Building a superpotential for the Cornell potential for strangeonium, one function at a time

In the continuum in three dimensions, H = −2∇² + V(r), in GeV and GeV⁻¹, for two quarks of mass 0.5, with V(r) = −0.4/r + 0.15r. Bound the lowest level E with ℓ = 2 and with ℓ = 4 by factorizing H. Errors are relative to the kinetic energy.

Bounds are rounded outwards (lower ones down, upper ones up). Errors come from the printed numbers, unless stated otherwise; those marked "under" are worst cases, rounded up.

For ℓ = 2 and any φ(r), let A = d/dr − 3/r + φ. On reduced radial functions H = 2A†A + L, where L = V + 2(φ′ + 6φ/r − φ²), so E ≥ inf L (Barta), as A†A ≥ 0. If the solution of Au = 0 has a finite norm and energy, it gives the upper bound ⟨L⟩. Maximizing inf L is a convex problem. Of 32 candidate terms, each step adds the one that does best and can be rounded and proved in interval arithmetic, with near ties going to the shorter formula. A few of the others, picked by rank, are compared with it, using unrounded and uncertified optima. The tables give each step's bounds, L at a few radii, and the time to round and prove the lower bound. Errors are measured from the middle of the node count's interval.

1. Alone, √(2 + r) leaves an error of 9.9%. Using a constant instead would make it 2.2 times as large, and using 1/(20 + r) instead would make it 2.9 times as large. With φ = 0.18√(2 + r), L = −0.4/r − 0.1296 + 0.0852r + 2.16√(2 + r)/r + 0.18/√(2 + r) ≥ 1.393, tightest at r ≈ 6.5. Here u = r³ exp(−0.12(2 + r)^(3/2)).
2. Adding 1/(20 + r) removes 98% of the error. That gain would be 99% as large with e^(−0.05r), 82% with r e^(−0.5r) and under 1% with 1/r. With φ = 0.2597√(2 + r) − 6.678/(20 + r), L = −0.4/r − 0.26977636 + 0.01511182r + 3.1164√(2 + r)/r + 0.2597/√(2 + r) + 6.9371064√(2 + r)/(20 + r) − 80.136/(r(20 + r)) − 75.835368/(20 + r)² ≥ 1.4437, tightest at r ≈ 6.7. Here u = r³ (20 + r)^(6.678) exp(−2597(2 + r)^(3/2)/15000).
3. Adding 1/r removes 95% of the error. That gain would be 98% as large with 1/√r, 89% with r e^(−0.5r) and 41% with a constant. With φ = 0.2614√(2 + r) − 6.8298/(20 + r) + 0.00167/r, L = 0.0166944222/r² − 0.4/r − 0.27331984 + 0.01334008r + 3.135053848√(2 + r)/r + 0.2614/√(2 + r) + 7.14123888√(2 + r)/(20 + r) − 81.911976936/(r(20 + r)) − 79.63273608/(20 + r)² ≥ 1.444797, tightest at r ≈ 5.6 and 10.
4. Adding r e^(−0.2r) removes 85% of the error. That gain would be 99% as large with e^(−0.5r). With φ = 0.26173√(2 + r) − 6.916/(20 + r) + 0.00526/r + 0.0009537r e^(−0.2r), φ′ = 0.130865/√(2 + r) + 6.916/(20 + r)² − 0.00526/r² + 0.00019074(5 − r)e^(−0.2r) and L ≥ 1.444851, tightest at r ≈ 4.8 and 8.3.

A validated node count gives 1.444860671 < E < 1.444860673, with a kinetic energy near 0.526.
step | lower | error | upper | error | L(2) | L(4.6) | L(6.4) | L(8.6) | L(10) | time
1 | 1.393 | 9.9% | 1.4509 | 1.1% | 2.091 | 1.452 | 1.393 | 1.430 | 1.483 | 10 ms
2 | 1.4437 | 0.22% | 1.4448632 | 0.00048% | 1.4594 | 1.4453 | 1.4438 | 1.4444 | 1.4455 | 40 ms
3 | 1.444797 | 0.012% | 1.444860689 | 3.2×10⁻⁶% | 1.44633 | 1.444848 | 1.444812 | 1.444826 | 1.444801 | 70 ms
4 | 1.444851 | 0.0018% | 1.4448606746 | under 7×10⁻⁷% | 1.4448680 | 1.4448512 | 1.4448554 | 1.4448515 | 1.4448792 | 0.1 s

Refitting without one term multiplies the final unrounded error by 15000 (√(2 + r)), 2000 (1/(20 + r)), 29 (1/r) and 6.4 (r e^(−0.2r)). At step 4 the dual optimum (uncertified), the lowest-energy distribution that these terms can't rule out, puts probabilities 0.016, 0.469 and 0.515 at r ≈ 2.20, 4.76 and 8.36. Its ⟨r⟩ ≈ 6.57 and ⟨V⟩ ≈ 0.919 compare with the true 6.57 and 0.919.

For ℓ = 4, L = V + 2(φ′ + 10φ/r − φ²).

1. Alone, √(2 + r) leaves an error of 5.9%. Using a constant instead would make it 2.3 times as large, and using 1/(20 + r) instead would make it 3.3 times as large. With φ = 0.18√(2 + r), L = −0.4/r − 0.1296 + 0.0852r + 3.6√(2 + r)/r + 0.18/√(2 + r) ≥ 1.973, tightest at r ≈ 9.0. Here u = r⁵ exp(−0.12(2 + r)^(3/2)).
2. Adding r/√(400 + r²) removes 97% of the error. That gain would be 98% as large with e^(−0.05r). With φ = 0.05√(2 + r) + 1.0236r/√(400 + r²), L = −0.4/r − 0.01 + 0.145r + √(2 + r)/r + 0.05/√(2 + r) − 0.20472r√(2 + r)/√(400 + r²) + 22.5192/√(400 + r²) − 2.09551392r²/(400 + r²) − 2.0472r²/(400 + r²)^(3/2) ≥ 2.0133, tightest at r ≈ 6.0 and 10. Here u = r⁵ exp(−(2 + r)^(3/2)/30 − 1.0236√(400 + r²)).
3. Adding e^(−0.05r) removes 78% of the error. That gain would be 93% as large with a constant. With φ = 0.208√(2 + r) + 0.1738r/√(400 + r²) − 0.27414e^(−0.05r), φ′ = 0.104/√(2 + r) + 69.52/(400 + r²)^(3/2) + 0.013707e^(−0.05r) and L ≥ 2.01426, tightest at r ≈ 6.0 and 10.

A validated node count gives 2.01452421 < E < 2.01452422, with a kinetic energy near 0.703.
step | lower | error | upper | error | L(4) | L(6.9) | L(8.9) | L(11) | L(20) | time
1 | 1.973 | 5.9% | 2.0189 | 0.62% | 2.389 | 2.017 | 1.974 | 2.001 | 2.437 | 9 ms
2 | 2.0133 | 0.17% | 2.014546 | 0.0031% | 2.0241 | 2.0137 | 2.0137 | 2.0136 | 2.1484 | 30 ms
3 | 2.01426 | 0.038% | 2.0145255 | 0.00018% | 2.01572 | 2.01432 | 2.01432 | 2.01437 | 2.0476 | 70 ms

At step 2 the dual optimum (uncertified), the lowest-energy distribution that these terms can't rule out, puts probabilities 0.2769 and 0.7231 at r ≈ 5.999 and 10.24. Its ⟨r⟩ ≈ 9.07 and ⟨V⟩ ≈ 1.31 compare with the true 9.06 and 1.31.

These factorizations alone put the excitation energy between 0.56939 and 0.56968.